Handy–Bessis bounds for the potential −5/r + 0.25r³ (two dimensions, ℓ = 1)

A particle in two dimensions has H = ½p² + V(r), with V = −5/r + 0.25r³ and ħ = m = 1. Its angular momentum is ℓ = 1. Bound the lowest level of this sector, E₀.

Bounds, including derived ones, are rounded outwards (lower ones down, upper ones up). Widths and widening factors come from the printed numbers.

The reduced radial function u obeys −0.5u″ + Uu = Eu, with U = 0.375r⁻² − 5r⁻¹ + 0.25r³, and vanishes at the origin like r^(3/2). The lowest state has no node, so μₜ = ∫rᵗ Gu dr, with G = r^(3/2), are the moments of a positive measure. For a test function Gh, (H − E)Gh = GR with
  R = −0.5h″ − 1.5r⁻¹h′ + (0.25r³ − 5r⁻¹ − E)h.
At E = E₀, ∫GRu dr = 0. Taking h = rᵗ gives
  0.25μₜ₊₃ − Eμₜ − 5μₜ₋₁ − 0.5t(t + 2)μₜ₋₂ = 0
With μ₀ = 1, in terms of E, μ₁, μ₋₁ and μ₂,
  μ₃ = 4E + 20μ₋₁
  μ₄ = 20 + 4Eμ₁ + 6μ₋₁
  μ₅ = 16 + 20μ₁ + 4Eμ₂
  μ₆ = 16E² + 30μ₁ + 80Eμ₋₁ + 20μ₂

Their Hankel matrix must be positive, also when weighted by r⁻¹. For instance,
  μ₁μ₃ − μ₂² = 4Eμ₁ + 20μ₁μ₋₁ − μ₂² ≥ 0
  μ₂μ₄ − μ₃² = −16E² + 20μ₂ − 160Eμ₋₁ + 4Eμ₁μ₂ + 6μ₂μ₋₁ − 400μ₋₁² ≥ 0
Where that fails, some h has R > 0, which the integral above forbids at E₀. At E = −6.6,
  h = r⁷ + 500r⁶ − 4300r⁵ + 15400r⁴ − 29600r³ + 33000r² − 20900r + 6240
  h′ = 7r⁶ + 3000r⁵ − 21500r⁴ + 61600r³ − 88800r² + 66000r − 20900
  h″ = 42r⁵ + 15000r⁴ − 86000r³ + 184800r² − 177600r + 66000
  R = 0.25r¹⁰ + 125r⁹ − 1075r⁸ + 3856.6r⁷ − 4105r⁶ − 22661.5r⁵ + 105915r⁴ − 195550r³ + 181000r² − 80940r + 13684 + 150r⁻¹
R is positive for r > 0, with minimum 120 at r ≈ 1.40. As h > 0 too, the local energy E + R/h exceeds E, and E₀ > −6.6 (Barta).
At E = −4.4,
  h = r⁵ − 10r⁴ + 40r³ − 80r² + 81r − 33.3
  h′ = 5r⁴ − 40r³ + 120r² − 160r + 81
  h″ = 20r³ − 120r² + 240r − 160
  R = 0.25r⁸ − 2.5r⁷ + 10r⁶ − 15.6r⁵ − 28.75r⁴ + 200.175r³ − 432r² + 456.4r − 231.52 + 45r⁻¹
R is positive for r > 0, with minimum 0.23 at r ≈ 1.56. Here h changes sign at r ≈ 1.39. Kept only where h < 0, so that hR < 0, the test function is a trial state of energy below E, so E₀ < −4.4.
The table has the best bounds found as more moments are used, each with an exactly checked h. Diagonalization guides the search for E. The interval's width is relative to the first excitation energy in this sector, E₁ − E₀ ≈ 4.58.

moments up to | matrix size | E₀ | width | seconds
r⁴ | 3 | none | — | 0.02
r⁶ | 4 | [−27.8, −2.8] | 5.5 | 0.04
r⁸ | 5 | [−10.1, −4.7] | 1.2 | 0.03
r¹⁰ | 6 | [−6.3, −5.32] | 0.21 | 0.03
r¹² | 7 | [−5.56, −5.443] | 0.026 | 0.04
r¹⁴ | 8 | [−5.471, −5.4596] | 0.0025 | 0.05
r¹⁶ | 9 | [−5.4620, −5.46119] | 1.8×10⁻⁴ | 0.08
r²⁰ | 11 | [−5.4613082, −5.46130742] | 1.7×10⁻⁷ | 0.1

With moments up to r¹²: leaving out the matrix weighted by r⁻¹ widens the interval to [−5.66, −4.5], by a factor of 9.9. Any positive factor may multiply both the measure and the test function, which changes the recursion. With moments up to r¹², and factors scaled to the diagonalized state's size:

factor | E₀ | width
exp(−1.4r) | [−5.46153, −5.461293] | 5.2×10⁻⁵
exp(−4r) | [−5.461330, −5.461302] | 6.1×10⁻⁶
exp(−10r) | [−10.3, −5.38] | 1.1
exp(−r²) | [−5.484, −5.4570] | 0.0059
exp(−2r²) | ≤ −5.4565 | —
exp(−6r²) | ≤ −5.18 | —

With the factor exp(−4r),
  R = −0.5h″ + (4 − 1.5r⁻¹)h′ + (0.25r³ − 8 + r⁻¹ − E)h
  0.25μₜ₊₃ − [8 + E]μₜ + (4t + 1)μₜ₋₁ − 0.5t(t + 2)μₜ₋₂ = 0
At E = −5.5,
  h = r³ + 100r² + 300r + 457
  h′ = 3r² + 200r + 300
  h″ = 6r + 200
  R = 0.25r⁶ + 25r⁵ + 75r⁴ + 111.75r³ − 237r² + 142.5r − 42.5 + 7r⁻¹
R is positive for r > 0, with minimum 2.9 at r ≈ 0.473. Also h > 0, so E₀ > −5.5.
At E = −5.36,
  h = r³ − 1.7r² − 3r − 4.45
  h′ = 3r² − 3.4r − 3
  h″ = 6r − 3.4
  R = 0.25r⁶ − 0.425r⁵ − 0.75r⁴ − 3.7525r³ + 17.488r² − 14.88r + 3.548 + 0.05r⁻¹
R is positive for r > 0, with minimum 0.037 at r ≈ 0.542. Here h changes sign at r ≈ 3.12, so E₀ < −5.36.

moments up to | E₀ with this factor | width | seconds
r⁴ | ≥ −5.76 | — | 0.02
r⁶ | [−5.489, −5.38] | 0.024 | 0.03
r⁸ | [−5.4663, −5.4607] | 0.0012 | 0.02
r¹⁰ | [−5.461334, −5.46097] | 7.9×10⁻⁵ | 0.03
r¹² | [−5.461330, −5.461302] | 6.1×10⁻⁶ | 0.04
r¹⁴ | [−5.4613085, −5.4613064] | 4.6×10⁻⁷ | 0.05
r¹⁶ | [−5.46130766, −5.46130749] | 3.7×10⁻⁸ | 0.06

Perturbation theory about the Coulomb potential −6/r, whose lowest state is r^(3/2) exp(−4r), multiplies that state by 1 + h₁ + h₂ + …, with
  h₁ = (2048r − 45r² − 48r³ − 48r⁴)/3072
  h₂ = (2276966615r² − 152327280r³ − 130927440r⁴ − 103423488r⁵ + 5967360r⁶ + 3317760r⁷ + 1290240r⁸)/10569646080
Its partial sums, of the terms as rounded, compare with the best bounds on E₀ as follows.

order | energy term | sum | (sum − nearer bound)/(E₁ − E₀)
0 and 1 | −4051/768 ≈ −5.27473958 | −5.27473958 | 0.041
2 | ≈ −0.19503356 | −5.46977314 | −0.0018
3 | ≈ 0.00726138 | −5.46251176 | −2.6×10⁻⁴
4 | ≈ 0.00117818 | −5.46133358 | −5.7×10⁻⁶
5 | ≈ 0.00005534 | −5.46127824 | 6.4×10⁻⁶
6 | ≈ −0.00002500 | −5.46130324 | 9.3×10⁻⁷

Let E* be the lowest level for ℓ = 2. With test functions r^(5/2) exp(−4r) h,
  R = −0.5h″ + (4 − 2.5r⁻¹)h′ + (0.25r³ − 8 + 5r⁻¹ − E)h
  0.25μₜ₊₃ − [8 + E]μₜ + (4t + 5)μₜ₋₁ − 0.5t(t + 4)μₜ₋₂ = 0
  μ₃ = 32 + 4E − 20μ₋₁
  μ₄ = −36 + 32μ₁ + 4Eμ₁ + 10μ₋₁
  μ₅ = 24 − 52μ₁ + 32μ₂ + 4Eμ₂
At E = −1.4,
  h = r³ + 2r² + r + 1.04
  h′ = 3r² + 4r + 1
  h″ = 6r + 4
  R = 0.25r⁶ + 0.5r⁵ + 0.25r⁴ − 6.34r³ + 3.8r² + 8.9r − 9.864 + 2.7r⁻¹
R is positive for r > 0, with minimum 0.053 at r ≈ 1.31. Also h > 0, so E* > −1.4.
At E = −1.29,
  h = r⁵ − 2.7r⁴ + 0.5r³ − 3.6r² − 2.9r − 1.424
  h′ = 5r⁴ − 10.8r³ + 1.5r² − 7.2r − 2.9
  h″ = 20r³ − 32.4r² + 3r − 7.2
  R = 0.25r⁸ − 0.675r⁷ + 0.125r⁶ − 7.61r⁵ + 42.392r⁴ − 82.911r³ + 75.856r² − 32.591r + 5.05504 + 0.13r⁻¹
R is positive for r > 0, with minimum 0.0057 at r ≈ 1.12. Here h changes sign at r ≈ 3.04, so E* < −1.29.
Moments up to r¹⁶ put E* in [−1.302221, −1.302203], and E* − E₀ in [4.1590864, 4.1591047].